Ground-state bootstrap of a Kerr oscillator and one linear mode with one-photon driving

Bosonic modes a and b have, with no cut-off on the number of quanta,
  H = a†²a² − 0.5(a† + a) + 4b†b − (b† + b) + (a†b + b†a).
Bound its lowest eigenvalue E₀ on both sides.

Bounds, including derived ones, are rounded outwards (lower ones down, upper ones up). Widths and growth factors come from the printed numbers, and keep two significant digits.

Means are taken in a ground state, averaged over complex conjugation, so they are real. The equations of motion are
  [a, H] = 2a†a² + b − 0.5
  [b, H] = a + 4b − 1
Stationarity, ⟨[O, H]⟩ = 0, gives
  O = a: 2⟨a†a²⟩ + ⟨b⟩ − 0.5 = 0
  O = b: ⟨a⟩ + 4⟨b⟩ − 1 = 0
  O = a²: 4⟨a†a³⟩ + 2⟨a²⟩ + 2⟨ab⟩ − ⟨a⟩ = 0
  O = a†b: −2⟨a†b†a²⟩ + ⟨a†a⟩ + 4⟨b†a⟩ − ⟨b†b⟩ − ⟨a⟩ + 0.5⟨b⟩ = 0
  O = ab: 2⟨a†a²b⟩ + ⟨a²⟩ + 4⟨ab⟩ + ⟨b²⟩ − ⟨a⟩ − 0.5⟨b⟩ = 0
No operator lowers the ground energy, so ⟨O†[H, O]⟩ ≥ 0:
  O = a: −2⟨a†²a²⟩ − ⟨b†a⟩ + 0.5⟨a⟩ ≥ 0
  O = a†: 2⟨a†²a²⟩ + 4⟨a†a⟩ + ⟨b†a⟩ − 0.5⟨a⟩ ≥ 0
  O = b: −⟨b†a⟩ − 4⟨b†b⟩ + ⟨b⟩ ≥ 0
  O = b†: ⟨b†a⟩ + 4⟨b†b⟩ − ⟨b⟩ + 4 ≥ 0
  O = a†a: −⟨b†a⟩ + 0.5⟨a⟩ ≥ 0
  O = a†b: 2⟨a†²b†a²b⟩ − ⟨a†b†a²⟩ + ⟨b†²ab⟩ + ⟨a†ab⟩ − 0.5⟨b†ab⟩ − ⟨b†a⟩ − 4⟨b†b⟩ + ⟨b⟩ ≥ 0

For a short certificate, H equals −0.703 + v†Gv, where the positive pivots of G's Gaussian elimination show that it is a sum of squares:
  v = (a², b, a†a, b†, a, a†, 1), G = [0.6246, 0, 0, 0, −0.1763, 0, 0.0247; 0, 3.995539, 0.0391, 0, 0.9945, 0.02285, −1.041; 0, 0.0391, 0.3754, −0.0391, 0.22838, −0.05208, −0.4045; 0, 0, −0.0391, 0.004461, −0.02285, 0.0055, 0.041; −0.1763, 0.9945, 0.22838, −0.02285, 0.425882, −0.0247, −0.4967; 0, 0.02285, −0.05208, 0.0055, −0.0247, 0.007718, 0.04878; 0.0247, −1.041, −0.4045, 0.041, −0.4967, 0.04878, 0.690821], pivots ≈ 0.62, 4.0, 0.38, 3.8×10⁻⁴, 0.0011, 2.8×10⁻⁴, 0.0034
So E₀ ≥ −0.703.

By themselves, squares O†O with O above weight 2 add nothing, since their leading terms can't cancel. They count in the rows that impose both ⟨O†O⟩ ≥ 0 and ⟨O†[H, O]⟩ ≥ 0. The weights are 1 for a and 2 for b. The table has the least and greatest ⟨H⟩ that the constraints allow, for all O up to a weight, from exactly checked semidefinite duals. The width between them is relative to 0.179, the best upper bound's gain over the best coherent state, whose energy is about −0.511.

constraints | free moments | lower | upper | width | seconds
squares only | 16 | −0.6983 | none | — | 0.01
both, weight 2 | 14 | −0.6983 | −0.446 | 1.4 | 0.03
both, weight 3 | 33 | −0.69021654 | −0.690205 | 6.4×10⁻⁵ | 0.1
both, weight 4 | 60 | −0.690216412 | −0.690216411 | 5.6×10⁻⁹ | 0.6

A trial state with 30 oscillator states a mode gives E₀ ≤ −0.690216411. With constraints left out at weight 3, each bound's distance from the opposite end of the best interval, [−0.690216412, −0.690216411], grows by the factor in brackets:

restriction | lower | upper
O above weight 2 only annihilates | −0.6983 (×63000) | −0.474 (×19000)
O above weight 2 has at most one creation operator | −0.69021731 (×7.0) | −0.69006 (×14)
no O above weight 2 mixes modes | −0.69083 (×4800) | −0.640 (×4400)
⟨O†[H, O]⟩ ≥ 0 only to weight 2, stationarity kept | −0.69083 (×4800) | −0.544 (×13000)
⟨O†O⟩ only to weight 2 | −0.6958 (×43000) | −0.673 (×1500)

With ⟨H⟩ at most the trial state's energy, the constraints bound other means, beside uncertified values.

mean of | certified at weight 3 | an optimum with squares only
a†a | [0.76242, 0.76243] | 0.79
b†b | [0.02815, 0.02816] | 0.034
a†²a² | [0.05410, 0.05411] | 0.051
a† + a | [1.22100, 1.22102] | 1.21
a†² + a² | [0.27847, 0.27848] | 0.27
a†b + b†a | [−0.05169, −0.05168] | −0.086
a†b† + ab | [0.22103, 0.22104] | 0.21
a†b†ab | [0.02277, 0.02278] | not fixed

The best coherent state, rounded to a = 0.6 and b = 0.1, gives E₀ ≤ −0.510. On the Fock states |0, 0⟩, |0, 1⟩, |1, 0⟩, |1, 1⟩, |2, 0⟩,
  H = [0, −1, −0.5, 0, 0; −1, 4, 1, −0.5, 0; −0.5, 1, 0, −1, −0.5√2; 0, −0.5, −1, 4, √2; 0, 0, −0.5√2, √2, 2],
and the vector (0.66, −0.06, 1, 0.15, 0.18) gives E₀ ≤ −0.669. The ratio ⟨a†²a²⟩/⟨a†a⟩² is in [0.0930, 0.0931], so the number distribution is narrower than Poisson's. The covariance of a†a and b†b is positive, in [0.001299, 0.001318].